Choosing N-representability conditions beyond P, Q and G: 6 electrons in 9 orbitals of TiSH⁻

TiSH⁻. It lies in the xy plane. Bond lengths in Å: S–H 1.34. We keep 6 electrons in 9 localized ROHF/def2-SVP orbitals of the triplet, and freeze the other 34. Filled in the mean field: 1 = σ(S–H), 2 = s(Ti). Half filled: 3 = dz²(Ti), 4 = dxy(Ti). Empty: 5 = dyz(Ti), 6 = dx²−y²(Ti), 7 = σ*(S–H), 8 = outer s(Ti), 9 = outer hybrid(Ti). Outer orbitals lie beyond the valence shells.

H = Σ h_pq E_pq + ½ Σ (pq|rs)(E_pq E_rs − δ_qr E_ps), where E_pq = a_p†a_q + b_p†b_q, and a and b annihilate up and down electrons. Our bounds are for this finite model, defined by these rounded integrals, with h_pq = h_qp, (pq|rs) = (qp|rs) = (rs|pq) and all others zero. Repulsion integrals under 10 were replaced by their mean field. All energies are in millihartree.
h11 = −1801, h22 = −1089, h33 = −1720, h44 = −1731, h55 = −1701, h66 = −1680, h77 = −1068, h88 = −826, h99 = −846, h12 = −62, h13 = −3, h14 = 11, h16 = −10, h17 = 18, h19 = −14, h23 = −10, h24 = −2, h26 = −72, h28 = 269, h36 = 1, h37 = 10, h38 = 3, h39 = −35, h46 = −1, h47 = 14, h48 = 2, h49 = 125, h67 = 9, h68 = 37, h69 = 5, h78 = −18, h79 = 40
(11|11) = 615, (11|22) = 148, (11|33) = 191, (11|44) = 199, (11|55) = 201, (11|66) = 203, (11|77) = 537, (11|88) = 142, (11|99) = 176, (22|22) = 209, (22|33) = 264, (22|44) = 263, (22|55) = 261, (22|66) = 261, (22|77) = 150, (22|88) = 180, (22|99) = 251, (33|33) = 662, (33|44) = 603, (33|55) = 604, (33|66) = 586, (33|77) = 193, (33|88) = 240, (33|99) = 412, (44|44) = 659, (44|55) = 595, (44|66) = 611, (44|77) = 202, (44|88) = 240, (44|99) = 434, (55|55) = 628, (55|66) = 584, (55|77) = 203, (55|88) = 238, (55|99) = 404, (66|66) = 624, (66|77) = 206, (66|88) = 238, (66|99) = 415, (77|77) = 522, (77|88) = 143, (77|99) = 177, (88|88) = 163, (88|99) = 218, (99|99) = 373
(17|17) = 129, (28|28) = 31, (29|29) = 31, (34|34) = 29, (35|35) = 21, (36|36) = 27, (39|39) = 16, (45|45) = 24, (46|46) = 15, (49|49) = 77, (56|56) = 22, (89|89) = 17
(11|12) = 15, (11|14) = 22, (11|17) = −48, (11|19) = 14, (11|26) = 10, (11|28) = −14, (11|47) = −19, (11|78) = 22, (22|28) = −46, (33|14) = −15, (33|17) = 15, (33|23) = 11, (33|26) = 26, (33|28) = −97, (33|37) = −11, (33|39) = 41, (33|47) = 25, (33|49) = −129, (33|68) = −13, (33|79) = −15, (44|14) = −17, (44|16) = 10, (44|17) = 15, (44|26) = 26, (44|28) = −97, (44|37) = −10, (44|39) = 36, (44|47) = 27, (44|49) = −144, (44|68) = −12, (44|79) = −18, (55|14) = −15, (55|17) = 18, (55|23) = 11, (55|26) = 22, (55|28) = −95, (55|36) = 13, (55|39) = 35, (55|47) = 23, (55|49) = −125, (55|79) = −16, (66|14) = −15, (66|16) = 10, (66|17) = 19, (66|26) = 25, (66|28) = −95, (66|37) = −10, (66|39) = 36, (66|47) = 25, (66|49) = −130, (66|79) = −16, (77|12) = 11, (77|14) = 18, (77|17) = −50, (77|26) = 11, (77|27) = −11, (77|28) = −15, (77|47) = −18, (77|78) = 21, (88|28) = −36, (88|49) = −13, (99|14) = −10, (99|17) = 11, (99|28) = −80, (99|38) = 10, (99|39) = 13, (99|47) = 16, (99|49) = −50
(26|49) = −11, (28|49) = 10, (29|89) = −22, (39|49) = −19

How cheaply can we bound the energy E of the lowest triplet to within 0.3? The variational 2-RDM (two-electron reduced density matrix) lower bound, or bootstrap, is a semidefinite program. Its unknowns are the one- and two-body moments (expectation values), and it minimizes ⟨H⟩ under conditions that the true state meets. The moments that it finds, the minimizer, need not be those of any state. They can be taken real, and averaged over spin rotations and the changes of orbitals' signs that leave H unchanged. For an open shell, averaging over rotations makes the program smaller but the bound weaker. We start with the sum rules ⟨N⟩ = 6, ⟨E_pq N⟩ = 6⟨E_pq⟩ and ⟨S²⟩ = 2, and with ⟨O†O⟩ ≥ 0 for every O that removes two electrons (the P condition), adds two (Q) or moves one (G). At each step we try further conditions, going on to larger ones, up to a limit, if none gains much. We shortlist them by their results, and from that list keep the cheapest that meets the target, or else the cheapest that gains at least half as much as the best.

For orbital 1, say, α1 = a1†a1, β1 = b1†b1, α1′ = 1 − α1, n1 = E11, m1 = 2 − n1, q1 = n1 − 1, S1 is its spin, and z1, s1 and d1 project on zero, single and double occupation. A configuration lists the number of electrons in each orbital. The upper bound comes from a truncated configuration-interaction (CI) trial state, here CISD (up to two electrons moved from 221100000), at −5422.998. Its main configurations, with their weights rounded down, are 221100000 98.1%, 021100200 0.83%, 201100020 0.65%, 211001001 0.07%, 201100002 0.05%, 221001000 0.04%. We build several such states with the help of full CI, which is affordable here, and pick one with a small error. Full CI also guides the search, by showing how much is left to gain. Numbers are computed in floating point unless they are called proved. Proved bounds are rounded outwards. Unproved energies and gains can be off by 1 in their last digit, as we round them so that they add up. Working uses the printed numbers, an expectation value given without working uses the unrounded moments, and a 0 may be a small number rounded.

Step 1. P, Q and G give −5424.477, which leaves a gap of 1.479. We show a few of the moments, rounded, in units of 10⁻⁴. We mostly pick ones that differ a lot from the trial state's, or that a test below depends on.
moment | meaning | trial state | minimizer
d8 | outer s(Ti) doubly occupied | 67 | 80
s4 | dxy(Ti) singly occupied | 9981 | 9895
z1 | σ(S–H) empty | 83 | 89
S1·S3 | spin correlation of σ(S–H) and dz²(Ti) | 0 | 27
S3·S8 | spin correlation of dz²(Ti) and outer s(Ti) | 0 | 28
S4·S7 | spin correlation of dxy(Ti) and σ*(S–H) | 0 | −39
E94 | an electron from dxy(Ti) to outer hybrid(Ti) | 103 | 146
Against the trial state, the minimizer changes the terms of H that move no electrons by +4.64. Among the others, it saves most on moving an electron from dxy(Ti) to outer hybrid(Ti) (−1.22), then two electrons from s(Ti) and dxy(Ti) to dx²−y²(Ti) and outer hybrid(Ti) (−0.84), then a pair from σ(S–H) to σ*(S–H) (−0.83).

Erdahl's T1 condition is ⟨O†O + OO†⟩ ≥ 0 for any sum O of products of three annihilators. The three-body terms cancel. T2 is like T1, but for products of a creator followed by two annihilators. The negative eigenvalues of the whole T1 matrix, over spin orbitals, add up to −804 in those units, with most weight on products of the orbitals 147 (14%), 137 (11%), 248 (9%) and 178 (8%). Those of T2 add up to −4211, led by 7†47 (4%), 4†17 (3%), 3†17 (3%) and 7†16 (3%).

To find the numbered tests, we scan thousands of simple inequalities at the minimizer, and pick a few that it breaks, favouring short ones with a large estimated gain.

(1) An odd number of electrons in dz²(Ti) leaves a net spin. With Y = q3 and T = 2 S1 − S3 + 2 S8, Y + 2Tz is odd, so its square is at least 1, and averaging over rotations gives 3Y² + 4T² ≥ 3.
⟨Y²⟩ = ⟨1 − s3⟩ = 10000 − 9950 = 50
⟨T²⟩ = ⟨3 s1 + ¾ s3 + 3 s8 − 4 S1·S3 + 8 S1·S8 − 4 S3·S8⟩ = 3(2) + ¾(9950) + 3(13) − 4(27) + 8(0) − 4(28) = 7287.5
⟨3Y² + 4T² − 3⟩ = 3(50) + 4(7287.5) − 30000 = −700, which is impossible. The trial state gives 83.

(2) The spin of dz²(Ti) can couple to outer s(Ti) only while that holds one electron, and S3·S8 is −¾ in a singlet and ¼ in a triplet. So S3·S8 ≤ ¼ s8.
⟨¼ s8 − S3·S8⟩ = ¼(13) − 28 = −24.75, which is impossible. The trial state gives 1.3.

(3) W = S1·S6 − S1·S3 vanishes unless σ(S–H) has an unpaired electron. If only orbital 6 has one too, W ≥ −¾, and if only 3 has, W ≥ −¼. If both have, W is 0 in the quartet and ±½√3 in the doublets. So, rounding down, W ≥ −⅞ s1.
⟨⅞ s1 + S1·S6 − S1·S3⟩ = ⅞(2) + (−1) − 27 = −26.25, which is impossible. The trial state gives 0.9.

Braces limit O to some orbitals. Three sets in braces give the orbitals for each of O's three factors. We can ask that a few orbitals have a positive reduced density matrix, with only the electron numbers and spins that the other orbitals can complete. Its higher moments are new unknowns, shared with any other condition on those orbitals.
A condition's cost is its number of Lagrange multipliers: one for an equation or inequality, and r(r + 1)/2 for each spin block with r rows, which makes 10044 for P, Q and G. Its least eigenvalue is that of its matrix at the current minimizer, in the moments' units, with a row for each distinct product of operators. Its gain is the rise in the bound when we add it and solve again. A density matrix has a row for each allowed state. Higher moments are chosen to make the least eigenvalue as large as possible, even where kept conditions share them.
To search for good orbitals for a type of condition, we estimate the gains of many choices, solve with up to three of the most promising, and list the best. Other candidates may just take the orbitals of a numbered test. In all we solve with 10 conditions, and list 8.
condition | cost | least eigenvalue | gain
(2) alone | 1 | – | 0.020
(3) alone | 1 | – | 0.014
density matrix of {3,8} | 15 | −13 | 0.021
density matrix of {1,3,6} | 104 | −3.5 | 0.024
density matrix of {1,3,8} | 104 | −3.5 | 0.042
(1) for every choice of orbitals | 252 | – | 0.032
T1 on {7,8}{3,4,7}{1,2,3,7} | 735 | −35 | 0.140
T2 on {1,3,4,7} | 2380 | −59 | 0.201
We keep T1 on {7,8}{3,4,7}{1,2,3,7}, and the gap falls to 1.339.

Step 2.
moment | meaning | trial state | minimizer
d9 | outer hybrid(Ti) doubly occupied | 5 | 19
s4 | dxy(Ti) singly occupied | 9981 | 9905
m2n9 | holes in s(Ti) times electrons in outer hybrid(Ti) | 33 | 83
E94 | an electron from dxy(Ti) to outer hybrid(Ti) | 103 | 148
E74m2 | an electron from dxy(Ti) to σ*(S–H), times holes in s(Ti) | 0 | −51

The negative eigenvalues of T1 add up to −437, led by 147 (10%), 178 (8%), 248 (8%) and 127 (7%). Those of T2 add up to −3270, led by 4†17 (3%), 7†16 (3%), 3†17 (3%) and 7†47 (2%).

T2′ extends T2 by letting each of its two squares add its own single annihilators, on any of the same orbitals, to O.
(4) This tests the amplitude for moving an electron from dxy(Ti) to σ*(S–H) with the T2′ operators u = E47a1, v = n8a1 and w = m2a1, writing (u,v) for ⟨u†v + vu†⟩.
(u,u) = ⟨½ m1 + ½ n7 + ½ m1q4 − ½ m1n7 − ½ q4n7 − 2 S4·S7⟩ = ½(178) + ½(177) + ½(−50) − ½(351) − ½(−51) − 2(−1) = 4.5
(v,v) = ⟨n8 + 2 d8⟩ = 166 + 2(76) = 318
(w,w) = ⟨m2 + 2 z2⟩ = 235 + 2(87) = 409
(u,v) = ⟨E74n8⟩ = 11
(u,w) = ⟨E74m2⟩ = −51
(v,w) = ⟨m2n8⟩ = 310
For O = 3u − v + w, (O,O) = 9(4.5) + 318 + 409 − 6(11) + 6(−51) − 2(310) = −224.5, which is impossible. The trial state gives 44. Mixing in 224.5/268.5 ≈ 84% of the trial state would repair it, so alone it can close at most that much of the gap.

(5) This tests the amplitude for moving a pair from s(Ti) to outer s(Ti) with the T1 operators u = a2b2a9 and v = a8b8a9.
(u,u) = ⟨α2β2α9 + α2′β2′α9′⟩ = ⟨½ n9 + z2 − ½ m2n9⟩ = ½(46) + 87 − ½(83) = 68.5
(v,v) = ⟨α8β8α9 + α8′β8′α9′⟩ = ⟨1 − n8 − ½ n9 + d8 + ½ n8n9⟩ = 10000 − 166 − ½(46) + 76 + ½(26) = 9900
(u,v) = ⟨a8†b8†b2a2⟩ = ⟨½ E82²⟩ = ½(−1720) = −860
For O = 12u + v, (O,O) = 144(68.5) + 9900 + 24(−860) = −876, which is impossible. The trial state gives 251.

(6) The spin of dxy(Ti) can couple to outer hybrid(Ti) only while that holds one electron. So S4·S9 ≥ −¾ s9.
⟨¾ s9 + S4·S9⟩ = ¾(8) + (−12) = −6, which is impossible. The trial state gives 8.8.

Three-positivity is ⟨O†O⟩ ≥ 0 for every O with terms of degree one and three, with the three-body moments as new unknowns.
We solve with 19 conditions, and list 12. From a long list like this one we also drop some at random, but never the best of all.
condition | cost | least eigenvalue | gain
(4) alone | 1 | – | 0.056
(4) with any coefficients | 6 | −22 | 0.056
T1 on {9}{2,8}{2,8} | 11 | −6.4 | 0.020
(6) for every choice of orbitals | 72 | – | 0.013
T1 on {2,4,8,9} | 220 | −7.5 | 0.027
(5) for every choice of orbitals | 504 | – | 0.015
density matrix of {2,4,6,9} | 879 | −0.33 | 0.378
T1 on {1,3,8}{1,4,8}{2,4,7,8,9} | 1964 | −13 | 0.057
T2 on {1,3,4,7} | 2380 | −33 | 0.124
T1 on {1,2,3,4,8,9} | 2695 | −16 | 0.043
three-positivity on {2,4,6,9} | 5732 | −14 | 0.375
T2 on {3,4,7,8,9}†{3,4,7}{1,3,4,8} | 6085 | −27 | 0.138
We keep the density matrix of {2,4,6,9}, and the gap falls to 0.961.

Step 3.
moment | meaning | trial state | minimizer
n5 | electrons in dyz(Ti) | 0 | 36
s4 | dxy(Ti) singly occupied | 9981 | 9929
m1q4 | holes in σ(S–H) times excess electrons in dxy(Ti) | 0 | −53
E71² | a pair from σ(S–H) to σ*(S–H) | −1808 | −1858
E73E14 | electrons from dz²(Ti) to σ*(S–H) and from dxy(Ti) to σ(S–H) | 0 | 39

The negative eigenvalues of T1 add up to −414, led by 178 (10%), 147 (9%), 137 (8%) and 127 (8%). Those of T2 add up to −2610, led by 4†17 (4%), 3†17 (3%), 7†47 (3%) and 7†16 (3%).

(7) This tests the amplitude for moving two electrons from dz²(Ti) and dxy(Ti) to σ(S–H) and σ*(S–H) with the T2′ operators u = E41a7, v = E73a7 and w = m1a3.
(u,u) = ⟨½ m1 + ½ n7 + ½ m1q4 − ½ m1n7 − ½ q4n7 − 2 S1·S4⟩ = ½(177) + ½(176) + ½(−53) − ½(349) − ½(−54) − 2(0) = 2.5
(v,v) = ⟨n7 − d7 − 2 S3·S7⟩ = 176 − 87 − 2(0) = 89
(w,w) = ⟨m1 + 2 z1⟩ = 177 + 2(87) = 351
(u,v) = ⟨E73E14⟩ = 39
(u,w) = ⟨½ E73E14⟩ = ½(39) = 19.5
(v,w) = ⟨−½ m1n7⟩ = −½(349) = −174.5
For O = 2u − 2v − w, (O,O) = 4(2.5) + 4(89) + 351 − 8(39) − 4(19.5) + 4(−174.5) = −371, which is impossible. The trial state gives 6.

Doublet or quartet limits O to that spin.
We solve with 13 conditions, and list 9.
condition | cost | least eigenvalue | gain
(7) with any coefficients | 6 | −42 | 0.009
density matrices of {1,3,4,7} and {3,4,6,7} | 1758 | −0.68 | 0.185
T2 on {1,3,4,7} | 2380 | −31 | 0.114
T1 on {1,2,3,4,7,9} | 2695 | −15 | 0.082
quartet T2 on {2,3,4,6,8,9} | 4095 | −6.5 | 0.106
three-positivity on {2,4,6,9} | 5732 | 0 | 0.000
T1 on {1,2,3,4,7,8,9} | 6958 | −18 | 0.156
quartet T2 on {1,3,4,6,7,9}†{1,3,4,7,8,9}{2,3,4,7,8,9} | 8001 | −12 | 0.128
quartet T2 on {1,2,3,4,7,8,9} | 10878 | −14 | 0.179
The last addition has cut the gain of three-positivity on {2,4,6,9} from 0.375 to 0.000. We keep the density matrices of {1,3,4,7} and {3,4,6,7}, and the gap falls to 0.776.

Step 4.
moment | meaning | trial state | minimizer
n5 | electrons in dyz(Ti) | 0 | 39
s3 | dz²(Ti) singly occupied | 9997 | 9960
E94 | an electron from dxy(Ti) to outer hybrid(Ti) | 103 | 122
E74n5 | an electron from dxy(Ti) to σ*(S–H), times electrons in dyz(Ti) | 0 | −19
E74n9 | an electron from dxy(Ti) to σ*(S–H), times electrons in outer hybrid(Ti) | 0 | −13
Against the trial state, the minimizer changes the terms of H that move no electrons by +2.41. Among the others, it saves most on moving an electron from dxy(Ti) to outer hybrid(Ti) (−0.48), then a pair from s(Ti) to outer hybrid(Ti) (−0.46), then a pair from σ(S–H) to σ*(S–H) (−0.43).

The negative eigenvalues of T1 add up to −269, led by 127 (10%), 178 (8%), 248 (8%) and 147 (5%). Those of T2 add up to −1759, led by 4†17 (3%), 3†28 (2%), 4†28 (2%) and 7†47 (2%).

(8) This tests the amplitude for moving an electron from dxy(Ti) to σ*(S–H) with the T2 operators u = E47a1, v = n5a1 and w = n9a1.
(u,u) = ⟨½ m1 + ½ n7 + ½ m1q4 − ½ m1n7 − ½ q4n7 − 2 S4·S7⟩ = ½(173) + ½(173) + ½(−1) − ½(343) − ½(−2) − 2(0) = 2
(v,v) = ⟨n5 + 2 d5⟩ = 39 + 2(1) = 41
(w,w) = ⟨n9 + 2 d9⟩ = 36 + 2(10) = 56
(u,v) = ⟨E74n5⟩ = −19
(u,w) = ⟨E74n9⟩ = −13
(v,w) = ⟨n5n9⟩ = 3
For O = 4u + v + w, (O,O) = 16(2) + 41 + 56 + 8(−19) + 8(−13) + 2(3) = −121, which is impossible. The trial state gives 48. So alone it can close at most 121/169 ≈ 72% of the gap.

We solve with 10 conditions, and list 9.
condition | cost | least eigenvalue | gain
(8) alone | 1 | – | 0.016
T2 on {4,5,9}†{1}{5,7,9} | 216 | −4.4 | 0.023
density matrices of {2,3,8}, {3,5,8}, {3,6,8} and {4,5,7} | 416 | −0.83 | 0.042
T1 on {1,2,3,8}{3,6,7,8}{2,3,4,7,8} | 4302 | −12 | 0.055
T1 on {2,3,4,6,7,8,9} | 6958 | −9.1 | 0.039
T2 on {1,3,4,7,9} | 9150 | −10 | 0.058
quartet T2 on {1,2,3,4,7,8,9} | 10878 | −8.1 | 0.098
T2′ on {1,2,4,6,8,9}†{1,2,3,4,7}{1,2,3,4,7,8} | 29746 | −35 | 0.405
all of T1 | 32490 | −18 | 0.133
We keep T2′ on {1,2,4,6,8,9}†{1,2,3,4,7}{1,2,3,4,7,8}, and the gap falls to 0.371.

Step 5. The unit is now 10⁻⁵.
moment | meaning | trial state | minimizer
n6 | electrons in dx²−y²(Ti) | 167 | 309
q3 | excess electrons in dz²(Ti) | −18 | −142
s3 | dz²(Ti) singly occupied | 99970 | 99833
E71² | a pair from σ(S–H) to σ*(S–H) | −18076 | −18324
E82² | a pair from s(Ti) to outer s(Ti) | −16099 | −16891

The negative eigenvalues of T1 add up to −194, led by 229 (15%), 127 (13%), 228 (11%) and 137 (10%). Those of T2 add up to −2406, led by 8†29 (5%), 9†28 (5%), 2†28 (3%) and 8†28 (3%).

condition | cost | least eigenvalue | gain
T1 on {1,2,4,6,8}{2,3,4,7,9}{2,3,7,8,9} | 9740 | −17 | 0.013
three-positivity on {2,4,6,8,9} | 21330 | −20 | 0.070
T2 on {2,3,4,6,8,9} | 27531 | −63 | 0.075
all of T1 | 32490 | −18 | 0.019
We keep T2 on {2,3,4,6,8,9}, and the gap falls to 0.296.

These five additions cost 60649, and meet the target. Leaving out each addition in turn would lose 0.001, 0.004, 0.039, 0.218 and 0.075. For comparison, P, Q and G would leave 1.056 with all of T1 at a cost of 32490, or 0.179 with all of T2′ at a cost of 332028.

For the member of the multiplet with Sz = S, which S₊ annihilates, instead of the average over rotations, P, Q and G alone would cost 29151 and leave an energy gap of 0.564.

For the conditions that we kept, the Lagrange multipliers write H as a constant plus terms with nonnegative expectation values (a sum-of-squares certificate, too long to print). Rounding them and the trial state, checking in exact arithmetic and rounding the result outwards proves −5423.295 ≤ E ≤ −5422.997.
Evaluating the certificate in the trial state shows where the remaining gap is, rounded so as to add up: 0.046 in P, 0.015 in Q, 0.077 in G, 0.001 in T1 on {7,8}{3,4,7}{1,2,3,7}, 0.001 in the density matrix of {2,4,6,9}, 0.018 in the density matrices of {1,3,4,7} and {3,4,6,7}, 0.101 in T2′ on {1,2,4,6,8,9}†{1,2,3,4,7}{1,2,3,4,7,8} and 0.037 in T2 on {2,3,4,6,8,9}. Full CI gives −5423.164, so 0.166 of the gap is the trial state's own error.